An interlayer exciton in a magnetic field

The carriers' planes are d = 0.5 apart, so v = 1/√(r² + 0.25). In excitonic units the relative motion in the continuum plane has H = −½∇² + V, with V = −v + 0.0003125r² for equal masses and zero pseudomomentum in a field B = 0.05. Enclose E, the lowest level with angular momentum m = 2.

Bounds are rounded outwards (lower ones down, upper ones up), and coefficients so as to lower each tangent and raise the parabola. Gaps and percentages come from the printed numbers.

On radial functions, with measure r dr, H = −½(d²/dr² + (1/r)d/dr) + 2/r² + V. Near 0, v ≈ 2 − 4r², and far out v ≈ 1/r − 0.125/r³. Since V ≥ −1/r, the Coulomb level with no nodes, n = 5/2, gives E ≥ −1²/(2·2.5²) = −2/25. V is convex in 1/r, so it lies above its tangent at r = 5.8, 0.0302 − 1.111/r. Hence E ≥ 0.0302 − 1.111²/(2·2.5²) ≥ −0.0686. V is concave in r², so it lies below the parabola −0.2019 + 0.001538r² that touches at r = 7.4. Its frequency is ω = √0.003076, so E ≤ −0.2019 + 3ω ≤ −0.0355.

The positive function ψ = r² (r + 61)^(51.24) exp(−1.21r) has
  Hψ/ψ = V − 0.73205 + 0.925/r + 64.1004/(r + 61) − 1287.1488/(r + 61)².
Interval arithmetic shows that this exceeds −0.0631 everywhere, so by Barta's theorem E does too.
Some values, each from the unrounded v:
r | r·v | V | tangent | parabola | Hψ/ψ
0.2 | 0.371 | −1.86 | −5.52 | −0.202 | 2.74
0.6 | 0.768 | −1.28 | −1.82 | −0.201 | 0.231
2 | 0.970 | −0.484 | −0.525 | −0.196 | −0.0602
3 | 0.986 | −0.326 | −0.340 | −0.188 | −0.0624
5 | 0.995 | −0.191 | −0.192 | −0.163 | −0.0625
6 | 0.997 | −0.155 | −0.155 | −0.147 | −0.0627
10 | 0.999 | −0.0686 | −0.0809 | −0.0481 | −0.0607
20 | 1.00 | 0.0750 | −0.0254 | 0.413 | −0.0156
30 | 1.00 | 0.248 | −0.00683 | 1.18 | 0.0957

Temple's E ≥ ⟨H⟩ − variance/(ρ − ⟨H⟩) needs a floor ρ under all but one level of m = 2. The tangent at r = 8.6, with n = 7/2, gives 0.0689 − 1.393²/(2·3.5²) ≥ −0.0104. That is used as ρ. The trial φ = r² (1 + 0.59r)exp(−0.59r) has Hφ = r² (1.0443 − 0.1026895r)exp(−0.59r) + Vφ, so ⟨H⟩ ≈ 0.10443 − 0.18073 + 0.01454 = −0.06176, the first term being kinetic, with variance 9.79e-5. Subtracting 9.79e-5/0.0514 gives E ≥ −0.0637.

Lehmann's and Ritz's bounds from r² (1 + αr)exp(−αr), with a geometric sequence of α chosen afresh in each row. The moments (uncertified) are Ritz's, and the variance is that of the mixture with the highest Temple bound. Gaps are relative to the last ⟨v⟩.
functions | first α | ratio | ⟨r⟩ | ⟨v⟩ | variance | lower | upper | gap/⟨v⟩ | seconds, given the α
1 | 0.59 | – | 6.39 | 0.181 | 9.8e-5 | −0.0637 | −0.0617 | 0.011 | 0.006
2 | 0.54 | 2 | 6.72 | 0.175 | 4.3e-5 | −0.06227 | −0.06146 | 0.0045 | 0.008
3 | 0.63 | 1.3 | 6.42 | 0.180 | 4.9e-6 | −0.061977 | −0.061894 | 4.6e-4 | 0.01
5 | 0.7 | 1.2 | 6.43 | 0.180 | 2.3e-6 | −0.061935 | −0.061905 | 1.7e-4 | 0.01
8 | 0.4 | 1.2 | 6.44 | 0.180 | 2.7e-8 | −0.06190952 | −0.06190899 | 2.9e-6 | 0.02
12 | 0.3 | 1.2 | 6.44 | 0.180 | 4.2e-9 | −0.061909107 | −0.061909025 | 4.6e-7 | 0.02
17 | 0.3 | 1.2 | 6.44 | 0.180 | 2.4e-11 | −0.06190902605 | −0.06190902559 | 2.6e-9 | 0.03

So −0.06190902605 ≤ E ≤ −0.06190902559. Half of the variance comes from r < 1.5 with one function, and from r < 17 with 17. Relative to ⟨v⟩, the earlier lower bounds fall short of the best upper one by 10% (Coulomb), 3.7% (tangent) and 0.66% (Barta).

Some low levels:
m, level | tangent | parabola | lower | upper
0, 1 | −0.935 | −0.42 | −0.65489 | −0.65488
1, 1 | −0.211 | −0.118 | −0.19626 | −0.19625
0, 2 | −0.211 | −0.0355 | −0.13647 | −0.13646
2, 1 | −0.0686 | −0.0355 | −0.06191 | −0.06190
1, 2 | −0.0686 | 0.0115 | −0.04924 | −0.04923
0, 3 | −0.0686 | 0.0486 | −0.02319 | −0.02317
So 2p lies at least 0.0597 below 2s.